Ground state of a quantum graph with two independent loops and four Dirichlet ends

The wires are AB, BC, BG, CD, CE, DF, DG, EH, GH, EO, FO, FO, HO of length 1. On each, the Hamiltonian is −d²/dx². At an end marked O, ψ = 0. At the vertices A to H, ψ is continuous and its outgoing slopes add up to zero. Bound the lowest level λ₁.

Bounds are rounded outwards (lower ones down, upper ones up), and the tabulated energies are rounded up. Gaps come from the printed bounds.

The total length is 13, and cutting AB would isolate a part from O, so rearrangement onto an interval with one free end gives λ₁ ≥ π²/676 ≥ 0.0146.

The torsion function w solves −w″ = 1. Its vertex values, named after the vertices, obey Σ(own − neighbour's)/ℓ = Σℓ/2, summed over a vertex's wires, of lengths ℓ:

2A − 2B = 1
−2A + 6B − 2C − 2G = 3
−2B + 6C − 2D − 2E = 3
−2C + 6D − 2F − 2G = 3
−2C + 6E − 2H = 3
−2D + 6F = 3
−2B − 2D + 6G − 2H = 3
−2E − 2G + 6H = 3

So (A, B, C, D, E, F, G, H) = (82, 76, 64, 57, 41, 25, 64, 41)/12.

wire | ℓ | w, with x from the first end | maximum | ∫w | ∫w²
AB | 1 | 41/6 − x²/2 | 41/6 at A | 20/3 | 44.467
BC | 1 | 19/3 − x/2 − x²/2 | 19/3 at B | 71/12 | 35.092
BG | 1 | 19/3 − x/2 − x²/2 | 19/3 at B | 71/12 | 35.092
CD | 1 | 16/3 − x/12 − x²/2 | 16/3 at C | 41/8 | 26.295
CE | 1 | 16/3 − 17x/12 − x²/2 | 16/3 at C | 107/24 | 20.184
DF | 1 | 19/4 − 13x/6 − x²/2 | 19/4 at D | 7/2 | 12.844
DG | 1 | 19/4 + 13x/12 − x²/2 | 16/3 at G | 41/8 | 26.295
EH | 1 | 41/12 + x/2 − x²/2 | 85/24 at x = 1/2 | 7/2 | 12.251
GH | 1 | 16/3 − 17x/12 − x²/2 | 16/3 at G | 107/24 | 20.184
EO | 1 | 41/12 − 35x/12 − x²/2 | 41/12 at E | 43/24 | 4.184
FO | 1 | 25/12 − 19x/12 − x²/2 | 25/12 at F | 9/8 | 1.629
FO | 1 | 25/12 − 19x/12 − x²/2 | 25/12 at F | 9/8 | 1.629
HO | 1 | 41/12 − 35x/12 − x²/2 | 41/12 at H | 43/24 | 4.184

For a positive function, the least value of −w″/w is a lower bound (Barta), so λ₁ ≥ 1/max w ≥ 0.1463. As a trial state, w gives λ₁ ≤ ∫w/∫w² ≈ 50.500/244.33, at most 0.2067.

A bound on λ₂ comes from the trace of the Green function. Between vertices it is the inverse R of the conductance matrix, and 132R has the lower triangle

A: 286
B: 154 154
C: 88 88 112
D: 66 66 66 99
E: 44 44 50 33 73
F: 22 22 22 33 11 55
G: 88 88 64 66 38 22 112
H: 44 44 38 33 37 11 50 73

Setting ψ = 0 at all vertices lowers no level, and reduces Σ1/λₙ by T = Σℓ(Rᵤᵤ + Rᵤᵥ + Rᵥᵥ)/3 = (594 + 354 + 354 + 277 + 235 + 187 + 277 + 183 + 235 + 73 + 55 + 55 + 73)/396 = 82/11. It leaves the lowest levels π² and π². So 1/λ₁ ≤ T + 1/π², or λ₁ ≥ 0.1323, and 1/λ₂ ≤ T + 2/π² − 1/0.2067, or λ₂ ≥ 0.354.

The energy of w is 50.500/244.33 ≈ 0.2067, and its variance is 13/244.33 − 0.2067² ≈ 0.0105. Temple's bound is 0.2067 − 0.0105/(0.354 − 0.2067), so λ₁ ≥ 0.1354, no better than Barta's 0.1463. Each further step solves −v″ = w and replaces w by v. The table gives its energy and variance, and Temple's bound both with λ₂ ≥ 0.354 and with λ₂ ≥ 1.12, which an exact count of levels proves.

step | upper | variance | lower, with 0.354 | with 1.12 | smaller gap/upper | time so far
1 | 0.2067 | 0.0105 | 0.1354 | 0.1952 | 5.6% | <1 ms
2 | 0.202216 | 0.0001086 | 0.20150 | 0.20209 | 0.062% | 2 ms
3 | 0.2021156 | 2.95×10⁻⁶ | 0.2020961 | 0.2021123 | 0.0016% | 4 ms
4 | 0.2021125291 | 9.15×10⁻⁸ | 0.202111926 | 0.202112429 | 5.0×10⁻⁵% | 5 ms